Staging in an intercalation compound, with V₃, V₄, V₅ and μ

Each gallery of an infinite layered host is empty or full, n = 0 or 1, and full galleries must be at least 3 apart. The energy is the sum over i of w = V₃nᵢ₋₃nᵢ + V₄nᵢ₋₄nᵢ + V₅nᵢ₋₅nᵢ − μnᵢ. Bound the least energy per gallery, E₀, over all sequences, for (V₃, V₄, V₅, μ) = (4, −1, −3, 7), (3, 1, 1, 3) and (4, 1, 2, 3).

A sequence is a walk v → v′ on 9 states, the last five symbols, and w(x) is the cost of appending x, with × if that is forbidden. For any function u, u(v′) − u(v) telescopes, so E₀ ≥ min [w + u(v′) − u(v)] over all steps. Any cycle's mean cost is an upper bound, and the best u reaches the minimum mean cycle.

For (4, −1, −3, 7), no step is cheaper than appending 1 to 10000, so E₀ ≥ −3 − 7 = −10. Howard's policy iteration chooses one step p from each state, at first the cheapest. It keeps the best cycle, reroutes the states that miss it, and solves u(v) = w − (cycle mean) + u(v′) along p. The next round takes the steps of least w + u(v′). The table gives each round's p, after rerouting, and its u.

v | w(0) | w(1) | p₁ | u₁ | p₂ | u₂
00000 | 0 | −7 | 1 | −4 | 1 | −5
00001 | 0 | × | 0 | 2 | 0 | 0
00010 | 0 | × | 0 | 1 | 0 | −2
00100 | 0 | −3 | 1 | 0 | 0 | −4
01000 | 0 | −8 | 1 | −5 | 0 | −6
01001 | 0 | × | 0 | 2 | 0 | 0
10000 | 0 | −10 | 1 | −7 | 1 | −8
10001 | 0 | × | 0 | 2 | 0 | 0
10010 | 0 | × | 0 | 1 | 0 | −2

Gaps are relative to the full range of the energy per gallery, from the minimum to the maximum mean cycle, 2.
Round 1: repeating (100) gives E₀ ≤ −1. The worst step, 00100 → 01000, gives E₀ ≥ −5, a gap of 200%.
Round 2: repeating (00001) gives E₀ ≤ −2. Take u = u₂. Then no excess Δ = w + u(v′) − u(v) + 2 is negative:

v | u | Δ(0) | Δ(1)
00000 | −5 | 2 | 0
00001 | 0 | 0 | ×
00010 | −2 | 0 | ×
00100 | −4 | 0 | 3
01000 | −6 | 0 | 0
01001 | 0 | 0 | ×
10000 | −8 | 5 | 0
10001 | 0 | 0 | ×
10010 | −2 | 0 | ×

Δ vanishes along 10001 → 00010 → 00100 → 01000 → 10001, which repeats (0001), which is stage 4, so E₀ = (V₄ − μ)/4 = −2. Other cycles, such as (00001), have no excess either. In all, 7 steps on 6 states lie on such cycles. The largest eigenvalue of their adjacency matrix is the root 1.1673 of x⁵ − x − 1, whose logarithm, 0.155, is the residual entropy per gallery. Now vary μ alone. As E₀ is concave, certificates at the crossings and limits (not shown) prove the whole table.

a ground state | E₀ | range
(0) | 0 | μ ≤ −3
(00001) | (−3 − μ)/5 | −3 ≤ μ ≤ 7
(0001) | (−1 − μ)/4 | 7 ≤ μ ≤ 19
(001) | (4 − μ)/3 | μ ≥ 19

For (3, 1, 1, 3), no step is cheaper than appending 1 to 00000, so E₀ ≥ −3.

v | w(0) | w(1) | p₁ | u₁ | p₂ | u₂
00000 | 0 | −3 | 1 | −2 | 1 | −2
00001 | 0 | × | 0 | 1/2 | 0 | 1/2
00010 | 0 | × | 0 | 0 | 0 | 0
00100 | 0 | 0 | 0 | −1/2 | 0 | −1/2
01000 | 0 | −2 | 1 | −1 | 1 | −1
01001 | 0 | × | 0 | 1/2 | 0 | 1/2
10000 | 0 | −2 | 1 | −1 | 0 | −3/2
10001 | 0 | × | 0 | 1/2 | 0 | 1/2
10010 | 0 | × | 0 | 0 | 0 | 0

Gaps are relative to the full range, 1/2.
Round 1: repeating (0010) gives E₀ ≤ −1/2. The worst step, 10000 → 00000, gives E₀ ≥ −2 + 1 = −1, a gap of 100%.
Round 2: repeating (0010) gives E₀ ≤ −1/2. Take u = u₂. Then no excess Δ = w + u(v′) − u(v) + 1/2 is negative:

v | u | Δ(0) | Δ(1)
00000 | −2 | 1/2 | 0
00001 | 1/2 | 0 | ×
00010 | 0 | 0 | ×
00100 | −1/2 | 0 | 3/2
01000 | −1 | 0 | 0
01001 | 1/2 | 0 | ×
10000 | −3/2 | 0 | 1/2
10001 | 1/2 | 0 | ×
10010 | 0 | 0 | ×

Δ vanishes along 10001 → 00010 → 00100 → 01000 → 10001, which repeats (0001), which is stage 4, so E₀ = (V₄ − μ)/4 = −1/2. Other cycles, such as (000001), have no excess either. In all, 8 steps on 7 states lie on such cycles. The largest eigenvalue of their adjacency matrix is the root 1.1510 of x⁶ − x² − 1, whose logarithm, 0.141, is the residual entropy per gallery. Now vary μ alone.

a ground state | E₀ | range
(0) | 0 | μ ≤ 0
(000001) | −μ/6 | 0 ≤ μ ≤ 3
(0001) | (1 − μ)/4 | 3 ≤ μ ≤ 9
(001) | (3 − μ)/3 | μ ≥ 9

For (4, 1, 2, 3), no step is cheaper than appending 1 to 00000, so E₀ ≥ −3.

v | w(0) | w(1) | p₁ | u₁ | p₂ | u₂
00000 | 0 | −3 | 1 | −2 | 1 | −2
00001 | 0 | × | 0 | 1/2 | 0 | 1/2
00010 | 0 | × | 0 | 0 | 0 | 0
00100 | 0 | 1 | 0 | −1/2 | 0 | −1/2
01000 | 0 | −2 | 1 | −1 | 1 | −1
01001 | 0 | × | 0 | 1/2 | 0 | 1/2
10000 | 0 | −1 | 1 | 0 | 0 | −3/2
10001 | 0 | × | 0 | 1/2 | 0 | 1/2
10010 | 0 | × | 0 | 0 | 0 | 0

Gaps are relative to the full range, 5/6.
Round 1: repeating (0010) gives E₀ ≤ −1/2. The worst step, 10000 → 00000, gives E₀ ≥ −2, a gap of 180%.
Round 2: repeating (0010) gives E₀ ≤ −1/2. Take u = u₂. Then no excess Δ = w + u(v′) − u(v) + 1/2 is negative:

v | u | Δ(0) | Δ(1)
00000 | −2 | 1/2 | 0
00001 | 1/2 | 0 | ×
00010 | 0 | 0 | ×
00100 | −1/2 | 0 | 5/2
01000 | −1 | 0 | 0
01001 | 1/2 | 0 | ×
10000 | −3/2 | 0 | 3/2
10001 | 1/2 | 0 | ×
10010 | 0 | 0 | ×

Δ vanishes along 10001 → 00010 → 00100 → 01000 → 10001, which repeats (0001), which is stage 4, so E₀ = (V₄ − μ)/4 = −1/2. Other cycles, such as (000001), have no excess either. In all, 8 steps on 7 states lie on such cycles. The largest eigenvalue of their adjacency matrix is the root 1.1510 of x⁶ − x² − 1, whose logarithm, 0.141, is the residual entropy per gallery. Now vary μ alone.

a ground state | E₀ | range
(0) | 0 | μ ≤ 0
(000001) | −μ/6 | 0 ≤ μ ≤ 3
(0001) | (1 − μ)/4 | 3 ≤ μ ≤ 13
(001) | (4 − μ)/3 | μ ≥ 13